Two-electron density-matrix bounds for white phosphorus (P₄), (12e, 12o)

The model geometry is Td, with these bond lengths in Å: P1–P2, P1–P3, P1–P4, P2–P3, P2–P4, P3–P4 2.20. Dihedral: P3–P1–P2–P4 about −71°. H is the Coulomb Hamiltonian of 12 electrons in the 12 natural orbitals of a ¹A₁ CASSCF/cc-pVDZ solution, with 24 inner orbitals (10 a₁, 2 a₂, 6 b₁, 6 b₂) kept full. This finite model is defined by its integrals in double precision, and its lower bounds say nothing about the continuum.

Orbitals (C2v labels; main atomic weights):
1 (a₁): σ(P–P); P 3p 91%
2 (a₁): σ(P1–P2, P3–P4); P 3p 96%
3 (b₁): σ(P–P); P1/P2 3p 50%, P3/P4 3p 46%
4 (b₂): σ(P–P); P3/P4 3p 50%, P1/P2 3p 46%
5 (a₁): σ(P1–P2, P3–P4); P 3p 98%
6 (a₂): σ(P–P); P 3p 98%
7 (a₂): σ*(P–P); P 3p 100%
8 (b₁): σ*(P1–P2); P1/P2 3p 75%, P3/P4 3p 25%
9 (b₂): σ*(P3–P4); P3/P4 3p 75%, P1/P2 3p 25%
10 (a₁): σ*(P–P); P 3p 80%, P 3s 14%
11 (b₁): σ*(P1–P2); P1/P2 3p 62%, P3/P4 3p 18%
12 (b₂): σ*(P3–P4); P3/P4 3p 62%, P1/P2 3p 18%

The determinant Φ with occupations |222222000000⟩ lies at −1362.9844 hartree. E is H's lowest singlet eigenvalue, in millihartree (mEh) from there, and −E will be called the correlation energy. How closely does each positivity condition bound E, and what does it forbid?

Energy bounds are rounded outwards (lower ones down, upper ones up). The gaps and percentages that follow come from the printed numbers, and are rounded down where marked ≥.

⟨H⟩ is linear in the one- and two-electron density matrices (the moments), so its minimum under conditions that every state obeys is a lower bound, here certified in interval arithmetic. The minimizing moments are called the optimum. With annihilators a, occupations n = a†a and their total N, ⟨B†B⟩ ≥ 0 for any linear combination B of monomials aa (D), a†a† (Q) or a†a (G). For aaa (T1) or a†aa (T2), the three-electron terms cancel in ⟨B†B + BB†⟩ ≥ 0. The moments are spin-invariant, and obey the sum rules ⟨X(N − 12)⟩ = ⟨XS_z⟩ = 0 for X = 1 or a†a. So the 12 electrons form 21 singlet and 45 triplet pairs, as do the 12 holes. The 1,431 distinct moments fill blocks of these sizes.
operators | A₁ | A₂ | B₁ | B₂
D, Q, spin 0 | 25 | 17 | 18 | 18
D, Q, spin 1 | 13 | 17 | 18 | 18
G, spin 0 | 38 | 34 | 36 | 36
G, spin 1 | 38 | 34 | 36 | 36
T1, spin 1/2 | 144 | 142 | 143 | 143
T1, spin 3/2 | 50 | 60 | 55 | 55
T2, spin 1/2 | 436 | 428 | 432 | 432
T2, spin 3/2 | 194 | 202 | 198 | 198

H couples Φ by V = 55 mEh to a function with occupations |222220200000⟩ that lies Δ = 588 above it, so those two alone reach about Δ/2 − √(V² + Δ²/4) = −5.1. Full CI (56,928 ¹A₁ functions) gives a state Ψ with the leading weights |222222000000⟩ 0.876, |222220200000⟩ 0.0048, |221221110000⟩ 0.0048, |222121101000⟩ 0.0048, |222211011000⟩ 0.0031, |212212020000⟩ 0.0029 and occupations 1.966, 1.956, 1.956, 1.956, 1.950, 1.950, 0.056, 0.056, 0.056, 0.032, 0.032, 0.032. Ψ proves E ≤ −126.427 and is numerically exact, so a lower bound's gap to that is its own slack. Among cheaper upper bounds, CISD (191 functions) gives −114.3, CISDT (1,511 functions) gives −114.9 and CISDTQ (7,162 functions) gives −125.86.

In the ladder, Pauli caps each spin orbital at one electron. An eigenvalue is the least value of a condition's mean square over B with coefficients of norm 1, and the last column has those below −10⁻⁵ of the next two conditions, at each optimum.
conditions | E ≥ | gap | gap over −E | seconds | eigenvalues
D | −3497 | 3370.573 | 2666% | 0.9 | Q −1.9, G −9.4
D+Pauli | −3299 | 3172.573 | 2509% | 1.3 | Q −1.0, G −10
DQ | −1818 | 1691.573 | 1338% | 1.1 | G −3.7, T1 −0.50
DG | −157.3 | 30.873 | 24% | 1.6 | Q −0.054, T1 −0.055
DQG | −150.3 | 23.873 | 19% | 1.7 | T1 −0.018, T2 −0.025
DQG+T1 | −134.79 | 8.363 | 6.6% | 6.2 | T2 −0.0032
DQG+T2 | −127.484 | 1.057 | 0.84% | 61 | –
DQG+T1+T2 | −127.484 | 1.057 | 0.84% | 69 | –

D alone lets orbital 1 [σ(P–P)] hold 3.85 electrons, and Pauli closes 5.9% of the D gap.

The D+Pauli optimum violates Q, for example on orbital 1 [σ(P–P)]. For B = a†₁↑a†₁↓, B†B = (1−n₁↑)(1−n₁↓) = 1 − n₁↑ − n₁↓ + n₁↑n₁↓ has the mean 0.004 in Ψ, but −1.000 in that optimum. In all, Q closes 47% of the D+Pauli gap. Imposing this inequality alone gives E ≥ −3246, or 3.6% of the gain from Q.

The DQ optimum violates G, for example on orbitals 8 [σ*(P1–P2)], 9 [σ*(P3–P4)], 11 [σ*(P1–P2)] and 12 [σ*(P3–P4)]. Take B₁ = a†₈↑a₉↓ and B₂ = a†₁₁↑a₁₂↓.
rounded mean of | Ψ | DQ
B₁†B₁ = (1−n₈↑)n₉↓ = n₉↓ − n₈↑n₉↓ | 0.025 | 0.167
B₂†B₂ = (1−n₁₁↑)n₁₂↓ = n₁₂↓ − n₁₁↑n₁₂↓ | 0.015 | −0.211
B₁†B₂ = a†₉↓a₈↑a†₁₁↑a₁₂↓ = a†₉↓a†₁₁↑a₁₂↓a₈↑ | 0.000 | −1.152
The last column's −0.211 for B₂ is already impossible, and the cross term makes it worse. For B = B₁ + B₂, ⟨B†B⟩ = 0.167 − 0.211 − 2×1.152 = −2.348, against 0.040 in Ψ. In all, G closes 99% of the DQ gap. Imposing this 2×2 block alone gives E ≥ −1809, or 0.5% of the gain from G. All of G on these 4 orbitals gives E ≥ −1805, or 0.8% of that gain.

The DG optimum violates Q, for example on orbitals 5 [σ(P1–P2, P3–P4)], 6 [σ(P–P)] and 9 [σ*(P3–P4)]. Take B₁ = a†₉↑a†₉↓, B₂ = a†₆↑a†₆↓ and B₃ = a†₅↑a†₅↓.
rounded mean of | Ψ | DG
B₁†B₁ = (1−n₉↑)(1−n₉↓) = 1 − n₉↑ − n₉↓ + n₉↑n₉↓ | 0.954 | 0.958
B₂†B₂ = (1−n₆↑)(1−n₆↓) = 1 − n₆↑ − n₆↓ + n₆↑n₆↓ | 0.008 | 0.009
B₃†B₃ = (1−n₅↑)(1−n₅↓) = 1 − n₅↑ − n₅↓ + n₅↑n₅↓ | 0.008 | 0.009
B₁†B₂ = a₉↓a₉↑a†₆↑a†₆↓ = a†₆↑a†₆↓a₉↓a₉↑ | −0.022 | −0.047
B₁†B₃ = a₉↓a₉↑a†₅↑a†₅↓ = a†₅↑a†₅↓a₉↓a₉↑ | −0.055 | −0.092
B₂†B₃ = a₆↓a₆↑a†₅↑a†₅↓ = a†₅↑a†₅↓a₆↓a₆↑ | 0.003 | −0.009
For B = B₁ + 4B₂ + 5B₃, the last column gives ⟨B†B⟩ = 0.958 + 16×0.009 + 25×0.009 − 8×0.047 − 10×0.092 − 40×0.009 = −0.329, against 0.676 in Ψ. In all, Q closes 23% of the DG gap. Imposing this 3×3 block alone gains next to nothing. All of Q on these 3 orbitals gains next to nothing.

The DQG optimum violates T1, for example on orbitals 1, 4 [σ(P–P)], 5 [σ(P1–P2, P3–P4)], 10 [σ*(P–P)] and 12 [σ*(P3–P4)]. Take B₁ = a₁₂↑a₅↓a₄↑ and B₂ = a₁₀↑a₅↓a₁↑ (braces are anticommutators).
rounded mean of | Ψ | DQG
{B₁†, B₁} = n₄↑n₅↓n₁₂↑ + (1−n₄↑)(1−n₅↓)(1−n₁₂↑) = 1 − n₄↑ − n₅↓ − n₁₂↑ + n₄↑n₅↓ + n₄↑n₁₂↑ + n₅↓n₁₂↑ | 0.0118 | 0.0094
{B₂†, B₂} = n₁↑n₅↓n₁₀↑ + (1−n₁↑)(1−n₅↓)(1−n₁₀↑) | 0.0095 | −0.0005
{B₁†, B₂} = [n₅↓ + (1−n₅↓)]a†₄↑a†₁₂↑a₁₀↑a₁↑ = a†₄↑a†₁₂↑a₁₀↑a₁↑ | −0.0039 | −0.0038
The last column's −0.0005 for B₂ is already impossible, and the cross term makes it worse. For B = B₁ + 2B₂, ⟨B†B + BB†⟩ = 0.0094 − 4×0.0005 − 4×0.0038 = −0.0078, against 0.0342 in Ψ. In all, T1 closes 65% of the DQG gap. Imposing this 2×2 block alone gains next to nothing. All of T1 on these 5 orbitals gains next to nothing.

The DQG optimum violates T2, for example on orbitals 1, 6 [σ(P–P)] and 7, 10 [σ*(P–P)]. Take B₁ = a†₁₀↓a₇↓a₁↑ and B₂ = a†₁↓a₆↓a₁↑.
rounded mean of | Ψ | DQG
{B₁†, B₁} = n₁↑n₇↓(1−n₁₀↓) + (1−n₁↑)(1−n₇↓)n₁₀↓ = n₁₀↓ + n₁↑n₇↓ − n₁↑n₁₀↓ − n₇↓n₁₀↓ | 0.0267 | 0.0355
{B₂†, B₂} = n₁↑(1−n₁↓)n₆↓ + (1−n₁↑)n₁↓(1−n₆↓) | 0.0138 | −0.0001
{B₁†, B₂} = [n₁↑ + (1−n₁↑)]a†₁↓a†₇↓a₁₀↓a₆↓ = a†₁↓a†₇↓a₁₀↓a₆↓ | 0.0069 | 0.0090
The last column's −0.0001 for B₂ is already impossible, and the cross term makes it worse. For B = B₁ − 3B₂, ⟨B†B + BB†⟩ = 0.0355 − 9×0.0001 − 6×0.0090 = −0.0194, against 0.1095 in Ψ. In all, T2 closes 96% of the DQG gap. Imposing this 2×2 block alone gains next to nothing. All of T2 on these 4 orbitals gains next to nothing.

T2 closes 87% of the DQG+T1 gap. Its eigenvalue −0.0032 at that optimum belongs to B = 0.18 a†₅↑a₉↑a₂↑ − 0.17 n₅↑a₉↑ + 0.17 n₆↑a₉↑ + 0.16 a†₂↑a₉↑a₁↑ − 0.16 a†₃↑a₇↑a₁↑ + …

The optima's moments, here and above, are uncertified. In this selection, n with no arrow counts both spins, and S is an orbital's spin.
rounded mean of | Ψ | DQG+T1+T2 | DQG+T1 | DQG | DQ
n₁ | 1.966 | 1.966 | 1.965 | 1.960 | 1.000
n₂, n₃, n₄ | 1.956 | 1.955 | 1.951 | 1.945 | 1.000
n₅, n₆ | 1.950 | 1.949 | 1.941 | 1.933 | 1.000
n₇, n₈, n₉ | 0.056 | 0.058 | 0.065 | 0.069 | 1.000
n₁₀, n₁₁, n₁₂ | 0.032 | 0.032 | 0.035 | 0.044 | 1.000
a†₇↑a†₇↓a₆↓a₆↑ | −0.071 | −0.073 | −0.086 | −0.104 | −0.171
a†₈↑a†₈↓a₅↓a₅↑ | −0.055 | −0.056 | −0.065 | −0.076 | −0.086
a†₈↑a†₈↓a₂↓a₂↑ | −0.039 | −0.039 | −0.045 | −0.058 | 0.089
S₆·S₇ | −0.008 | −0.007 | −0.007 | −0.006 | 0.017
S₂·S₅ | −0.008 | −0.008 | −0.008 | −0.005 | 0.188

So −127.484 ≤ E ≤ −126.427. CISD provably holds at least 114.3/150.3 ≥ 76.0% of the correlation energy by DQG, and 114.3/127.484 ≥ 89.6% by DQG+T1+T2.